The sixth heavy-hole miniband of a GaAs/AlGaAs superlattice with ten layers in 24.5 nm

At zero in-plane momentum, a heavy hole's envelope u(z) has H = −(d/dz) p (d/dz) + V, with p = (38.1/m) meV nm² for a relative mass m. These model layers repeat without end:

layer | material | d (nm) | V (meV) | m
1 | Al0.3Ga0.7As | 1 | 150 | 0.38
2 | GaAs | 4 | 0 | 0.35
3 | Al0.4Ga0.6As | 1.2 | 200 | 0.39
4 | GaAs | 4 | 0 | 0.35
5 | Al0.4Ga0.6As | 1.5 | 200 | 0.39
6 | GaAs | 4 | 0 | 0.35
7 | Al0.2Ga0.8As | 1.5 | 100 | 0.37
8 | GaAs | 3.5 | 0 | 0.35
9 | Al0.3Ga0.7As | 0.8 | 150 | 0.38
10 | GaAs | 3 | 0 | 0.35

Enclose miniband 6 for all Bloch vectors, in meV.

All bounds are rounded outwards (lower ones down, upper ones up). Widths, gaps and percentages come from the printed bounds.

A free (Neumann) cut lets u jump, so it can only lower the levels. A hard (Dirichlet) one forces u = 0, and can only raise them. Neither leaves any dependence on the Bloch vector. Cutting all ten interfaces leaves boxes with levels V + p(jπ/d)², from j = 0 if free and j = 1 if hard. Here p ≈ 100.263, 108.857, 97.69, 108.857, 97.69, 108.857, 102.97, 108.857, 100.263, 108.857 and pπ²/d² ≈ 989.6, 67.15, 669.6, 67.15, 428.5, 67.15, 451.7, 87.70, 1546, 119.4. Rounded outwards, the free levels start 0, 0, 0, 0, 0, 67, 67 and the hard ones 68, 68, 68, 88, 120, 269, 269.

Cutting through the middles of layers 1, 3, 5, 7 and 9 leaves five wells.

between layers | lowest free levels ≥ | lowest hard levels ≤
1 and 3 | 24.0, 100.2 | 42.6, 170.2
3 and 5 | 28.5, 110.8 | 40.4, 161.1
5 and 7 | 23.9, 95.5, 213.2 | 38.4, 152.9, 341.5
7 and 9 | 22.1, 99.0 | 51.3, 204.6
9 and 1 | 27.2, 130.5 | 71.2, 285.0

Sorted, these put miniband 6 in [95.5, 152.9] and miniband 7 above 99.0, which doesn't separate them.

Each level is certified by a count. A layer's solution with end values u and w gives ⟨H − E⟩ = a(u² + w²) − 2buw, where q = √(|E − V|/p), a = pq cot qd and b = pq/sin qd (hyperbolic if E < V). Adding these forms gives an exact Schur complement, a cyclic matrix in which neighbouring interfaces couple by −b (the last by +b if u is antiperiodic). So the levels below E number Σ ⌊qd/π⌋, over layers with E > V, plus that matrix's negative pivots (Wittrick–Williams).

By Floquet theory the bottom of miniband 6 is the sixth antiperiodic level. At E = 103.4, with p and q unrounded in the later columns:

layer | E − V | q | qd | a | b
1 | −46.6 | 0.6817 | 0.682 | 115.34 | 92.90
2 | 103.4 | 0.9746 | 3.898 | 112.33 | −154.51
3 | −96.6 | 0.9944 | 1.193 | 116.82 | 64.88
4 | 103.4 | 0.9746 | 3.898 | 112.33 | −154.51
5 | −96.6 | 0.9944 | 1.492 | 107.51 | 46.05
6 | 103.4 | 0.9746 | 3.898 | 112.33 | −154.51
7 | 3.4 | 0.1817 | 0.273 | 66.94 | 69.51
8 | 103.4 | 0.9746 | 3.411 | 384.02 | −398.40
9 | −46.6 | 0.6817 | 0.545 | 137.52 | 119.32
10 | 103.4 | 0.9746 | 2.924 | −479.49 | 491.08

From the interface before layer 1, the diagonal is −364.15, 227.67, 229.15, 229.15, 219.84, 219.84, 179.27, 450.96, 521.54, −341.97 and the corner entry 491.08. These rounded entries have pivots −364, 251, 134, 198, 99.1, 198, 59.0, 369, 91.4, 2.3, of the same signs as the exact ones, so the count is 4 + 1 = 5 and the bottom is above 103.4.

The top of miniband 6 is the sixth periodic level. At E = 106.4:

layer | E − V | q | qd | a | b
1 | −43.6 | 0.6594 | 0.659 | 114.39 | 93.35
2 | 106.4 | 0.9886 | 3.955 | 101.84 | −148.17
3 | −93.6 | 0.9788 | 1.175 | 115.80 | 65.32
4 | 106.4 | 0.9886 | 3.955 | 101.84 | −148.17
5 | −93.6 | 0.9788 | 1.468 | 106.34 | 46.52
6 | 106.4 | 0.9886 | 3.955 | 101.84 | −148.17
7 | 6.4 | 0.2493 | 0.374 | 65.42 | 70.28
8 | 106.4 | 0.9886 | 3.460 | 326.20 | −343.49
9 | −43.6 | 0.6594 | 0.528 | 136.75 | 119.70
10 | 106.4 | 0.9886 | 2.966 | −606.41 | 615.89

From the interface before layer 1, the diagonal is −492.02, 216.23, 217.64, 217.64, 208.18, 208.18, 167.26, 391.62, 462.95, −469.66 and the corner entry −615.89. These rounded entries have pivots −492, 234, 124, 183, 88.3, 184, 47.7, 288, 53.5, −0.42, of the same signs as the exact ones, so the count is 4 + 2 = 6 and the top is below 106.4.

Bisecting on the same count gives the levels for each choice of cut:

cut at | bottom ≥ | top ≤ | excess over the last row's width | time
every interface | 67 | 269 | 6771% | –
every barrier | 95.5 | 152.9 | 1852% | 1.3 s
middle of layer 1 only | 103.20 | 107.66 | 52% | 0.2 s on average
middle of layer 2 only | 55.1 | 114.1 | 1907% | –
middle of layer 3 only | 103.45 | 106.40 | 0.34% | –
middle of layer 4 only | 53.0 | 112.9 | 1937% | –
middle of layer 5 only | 102.00 | 109.34 | 150% | –
middle of layer 6 only | 53.5 | 113.0 | 1924% | –
middle of layer 7 only | 100.3 | 114.2 | 373% | –
middle of layer 8 only | 58.4 | 112.5 | 1740% | –
middle of layer 9 only | 99.7 | 110.3 | 261% | –
middle of layer 10 only | 54.3 | 111.6 | 1849% | –
no cut | 103.46 | 106.40 | – | 0.2 s

The free cut in layer 9 loses about 3.8 at the bottom. Adding γu² just after it and subtracting γu² just before it changes nothing in the uncut crystal, but makes the bound 102.31 at γ = −24, 103.46 at γ = −48 and 93.51 at γ = −97 meV nm. These γ are chosen from the uncut crystal's edge state, as about half, once and twice its p(du/dz)/u ≈ −48.3 there.

With no cut, the bottom is also at most 103.47 and the top at least 106.39, so the width lies in [2.92, 2.94]. Miniband 5 ends in [52.93, 52.94], so the gap below lies in [50.52, 50.54]. Miniband 7 starts in [114.15, 114.16], so the gap above lies in [7.75, 7.77].